Moment hierarchy for the spin-1/2 Heisenberg model on the Cairo pentagonal lattice with the diagonals of its pentagons, J = (1, 1, 1, 1, 1)

Spins 1/2 sit on the infinite Cairo pentagonal lattice with the diagonals of its pentagons. Its 2D cell has six sites (A1, A2, B1 to B4), and B3(0,1) is B3 shifted by (0,1) cells. Each cell's 30 bonds form five symmetry classes:
class 1, J₁ = 1: A1–B1, A1–B2, A1–B3(0,1), A1–B4(1,0), A2–B1(−1,0), A2–B2, A2–B3, A2–B4(0,−1) (making a connected net)
class 2, J₂ = 1: B1–B3, B2–B4 (making dimers)
class 3, J₃ = 1: A1–A2, A1–A2(1,0), A1–A2(0,1), A1–A2(1,1) (diagonals, making a connected net)
class 4, J₄ = 1: B1–B2, B1–B2(1,0), B1–B4(1,0), B1–B4(1,−1), B2–B3, B2–B3(0,1), B3–B4(0,−1), B3–B4(1,−1) (diagonals, making a connected net)
class 5, J₅ = 1: A1–B1(0,1), A1–B2(1,0), A1–B3, A1–B4, A2–B1, A2–B2(0,−1), A2–B3(−1,0), A2–B4 (diagonals, making a connected net)
H = Σ J Sᵢ·Sⱼ counts each bond once, with ħ = 1. Bound the ground-state energy per site, e.

Bounds and proved ranges are rounded outwards (lower ends down, upper ends up). Gaps and percentages come from the printed numbers.

Let c₁, c₂, c₃, c₄, c₅ be the means of ⟨S·S⟩ over each class. Then e = (4/3)c₁ + (1/3)c₂ + (2/3)c₃ + (4/3)c₄ + (4/3)c₅. Squares give a first bound. Their four-spin terms cancel by S×S = iS, and an unbonded pair is given its extreme S·S.
Let S be A1's spin, and L₁ the sum over B1, B2, B3(0,1), B4(1,0), L₃ the sum over A2, A2(1,0), A2(0,1), A2(1,1) and L₅ the sum over B1(0,1), B2(1,0), B3, B4. For U = −3.82 S − 0.01 L₁ − 0.5 L₃ − 0.39 L₅ + iS×(0.01 L₁ + L₃ + 0.78 L₅) and V = 1.91 + S·(0.01 L₁ + L₃ + 0.78 L₅),
  0 ≤ U†·U + V² = 14.5924 + 0.1907 S·L₁ + 13.28 S·L₃ + 10.7016 S·L₅ + 0.000175 L₁² + 0.025 L₁·L₃ + 0.0195 L₁·L₅ + L₃² + 1.56 L₃·L₅ + 0.6084 L₅².
On average S·L₁ = 4c₁, S·L₃ = 4c₃, S·L₅ = 4c₅, L₁² ≤ 4 + 8c₄, L₁·L₃ ≤ 2 + 4c₁ + 4c₅, L₁·L₅ ≤ 2 + 4c₂ + 4c₄, L₃² ≤ 6, L₃·L₅ ≤ 2 + 4c₁ + 4c₅ and L₅² ≤ 6, so 7.1028 c₁ + 0.078 c₂ + 53.12 c₃ + 0.0794 c₄ + 49.1464 c₅ ≥ −27.4525.
Let S be B1's spin, and L₁ the sum over A1, A2(1,0), L₂ the spin of B3, L₄ the sum over B2, B2(1,0), B4(1,0), B4(1,−1) and L₅ the sum over A1(0,−1), A2. For U = −2.85 S − 0.5 L₁ − 0.33 L₂ − 0.37 L₄ − 0.48 L₅ + iS×(L₁ + 0.66 L₂ + 0.73 L₄ + 0.96 L₅) and V = 1.42 + S·(L₁ + 0.66 L₂ + 0.73 L₄ + 0.96 L₅),
  0 ≤ U†·U + V² = 8.108275 + 9.39 S·L₁ + 6.6462 S·L₂ + 7.2701 S·L₄ + 9.0912 S·L₅ + L₁² + 1.32 L₁·L₂ + 1.465 L₁·L₄ + 1.92 L₁·L₅ + 0.4356 L₂² + 0.9669 L₂·L₄ + 1.2672 L₂·L₅ + 0.536575 L₄² + 1.4064 L₄·L₅ + 0.9216 L₅².
On average S·L₁ = 2c₁, S·L₂ = c₂, S·L₄ = 4c₄, S·L₅ = 2c₅, L₁² = 1.5 + 2c₃, L₁·L₂ = 2c₅, L₁·L₄ ≤ 0.5 + 4c₁ + 2c₅, L₁·L₅ ≤ 0.5 + 2c₃, L₂² = 0.75, L₂·L₄ ≤ 0.5 + 2c₄, L₂·L₅ = 2c₁, L₄² ≤ 5.5 + 2c₂, L₄·L₅ ≤ 1.5 + 2c₁ and L₅² = 1.5 + 2c₃, so 29.9872 c₁ + 7.71935 c₂ + 7.6832 c₃ + 31.0142 c₄ + 23.7524 c₅ ≥ −1484327/80000.
Multiplying by 0.006334 and 0.04297 and adding gives e ≥ −0.97116 + R, with the remainder R = −0.00021 c₁ + 0.00114 c₂ + 0.00006 c₃ + 0.00016 c₄ + 0.0014 c₅ (rounded away from zero). Since c₁ ≤ 1/4, c₂ ≥ −3/4, c₃ ≥ −3/4, c₄ ≥ −3/4 and c₅ ≥ −3/4, R ≥ −0.00213. So e ≥ −0.9733.

Any state bounds e from above. These repeat a unit along the given cell vectors, perhaps with commuting or disjoint gates on top, so that interval arithmetic can evaluate them on the infinite lattice.
optimized unit | repeated by | e ≤
18 unentangled spins | (1,0) (0,3) | −0.4418
18 spins with 90 commuting gates exp(−iθSᶻSᶻ), one a bond, in local axes | (1,0) (0,3) | −0.5831
one 12-site cluster | (1,1) (1,−1) | −0.5529
one 12-site cluster joined by three 4-site gates | (1,1) (1,−1) | −0.5905

The matrix ⟨P†Q⟩ over any list of operators is positive semidefinite in every state. A ground state averaged over symmetries keeps its energy, so entries can be equated under translations and 8 point operations, and many vanish or coincide by spin symmetries and time reversal. Optimizing over the remaining entries, or moments, is a semidefinite program, whose dual certificate is verified in interval arithmetic. Lists are centred on A1 and B1, with 1 included, and reach is the sum of an operator's sites' distances from the centre, in bonds. For example, with A1, B1, A2 as sites 0 to 2, the matrix's real part, summed over components, includes
P \ Q | S₀ | S₁ | S₂ | iS₀×S₁ | iS₀×S₂
S₀ | 3/4 | c₁ | c₃ | −c₁ | −c₃
S₁ | c₁ | 3/4 | c₅ | c₁ | 0
S₂ | c₃ | c₅ | 3/4 | 0 | c₃
iS₀×S₁ | −c₁ | c₁ | 0 | 3/8 − (1/2)c₁ | (1/2)c₅
iS₀×S₂ | −c₃ | 0 | c₃ | (1/2)c₅ | 3/8 − (1/2)c₃

rung | operators added (how many at each centre) | moments | e ≥ | relative gap to −0.5905 | uncertified c₁, c₂, c₃, c₄, c₅ | seconds
1 | Sᵢ to reach 1 (13+10) | 16 | −1.3274 | 125% | 0.04, 0.25, −0.54, −0.58, −0.25 | <0.1
2 | Sᵢ·Sⱼ on bonds to reach 3 (92+74) | 494 | −0.9498 | 61% | −0.01, 0.02, −0.32, −0.34, −0.21 | 0.2
3 | Sᵢ×Sⱼ on bonds to reach 2 (40+28) | 707 | −0.8469 | 43% | −0.02, 0.02, −0.25, −0.29, −0.21 | 0.3
4 | rank-2 SᵢSⱼ on bonds to reach 2 (40+28) | 707 | −0.8467 | 43% | −0.02, 0.02, −0.25, −0.29, −0.21 | 0.3
5 | three-spin products to reach 2 (264+144) | 1111 | −0.7612 | 29% | −0.02, 0.06, −0.24, −0.29, −0.15 | 2
6 | Sᵢ·Sⱼ on bonds to reach 6 (300+273); Sᵢ×Sⱼ on bonds to reach 4 (140+117); rank-2 SᵢSⱼ on bonds to reach 4 (140+117) | 3765 | −0.7392 | 25% | −0.02, 0.05, −0.24, −0.28, −0.15 | 33
Rank 2 is the symmetric traceless part of the tensor product, and pairs two steps apart get all three products. Three-spin products live on connected triples, as Sᵢ(Sⱼ·Sₖ) and Sᵢ·(Sⱼ×Sₖ). The levels of a three-arm star require 2c₃ + c₅ ≥ −1.25, but rung 1 has −1.33. Rung 2 has −0.85.

Starting from rung 5's −0.7612, each group of operators is either dropped or extended by one shell, and the extensions' gains were used to choose rung 6:
operators | e ≥ if dropped | next reach (how many) | moments | e ≥ if extended
Sᵢ | −0.7628 | 2 (37+31) | 2125 | −0.7573
Sᵢ·Sⱼ on bonds | −0.7668 | 4 (140+117) | 1437 | −0.7558
Sᵢ×Sⱼ on bonds | −0.7644 | 3 (92+74) | 1652 | −0.7507
rank-2 SᵢSⱼ on bonds | −0.7612 | 3 (92+74) | 1652 | −0.7612
products of spins two steps apart | absent | 2 (186+114) | 2578 | −0.7437
three-spin products | −0.8467 | not run | – | –
Dropping three-spin products costs most, 0.0855 or 50% of that rung's gap. Of the extensions that were run, that of products of spins two steps apart gains most, 0.0175 or 10% of that rung's gap. Adding Sᵢ·Sⱼ on bonds gained 0.3776 at first, but only 0.0056 of that is lost by dropping them now.

Rung 6 raises the −0.9733 worked out above to −0.7392, with a separate certificate that isn't printed. So −0.7392 ≤ e ≤ −0.5905, which is 0.1487 to 0.2974 below the unentangled state's −0.4418. Minimizing and maximizing a mean under rung 5 and e ≤ −0.5905 bounds it too.
symmetry-averaged mean | rung 6, uncertified | best trial state | proved range
c₁ | −0.018 | −0.038 | −0.227 to 0.104
c₂ | 0.054 | 0.201 | ≥ −0.543
c₃ | −0.239 | −0.257 | not run
c₄ | −0.281 | −0.280 | not run
c₅ | −0.150 | −0.047 | −0.335 to 0.085
S·S on A1–B1(−1,0) (2 steps) | 0.094 | not run | −0.239 to 0.213
S·S on A1–A1(1,0) (2 steps) | 0.162 | not run | ≥ −0.395

At other values of J₄, rung 5 and a state with commuting gates, its repeating unit and angles chosen afresh for each row, give these bounds, beside some of the rung's uncertified means:
J₄ | e ≥ | e ≤ | relative gap | c₄ | S·S on A1–B1(−1,0)
0.25 | −0.5450 | −0.4844 | 13% | 0.01 | 0.08
0.5 | −0.5926 | −0.4545 | 30% | −0.21 | 0.14
0.75 | −0.6703 | −0.5072 | 32% | −0.25 | 0.12
1.25 | −0.8621 | −0.6830 | 26% | −0.31 | 0.08
1.5 | −0.9698 | −0.7976 | 22% | −0.33 | 0.06
2 | −1.1958 | −1.0074 | 19% | −0.35 | 0.05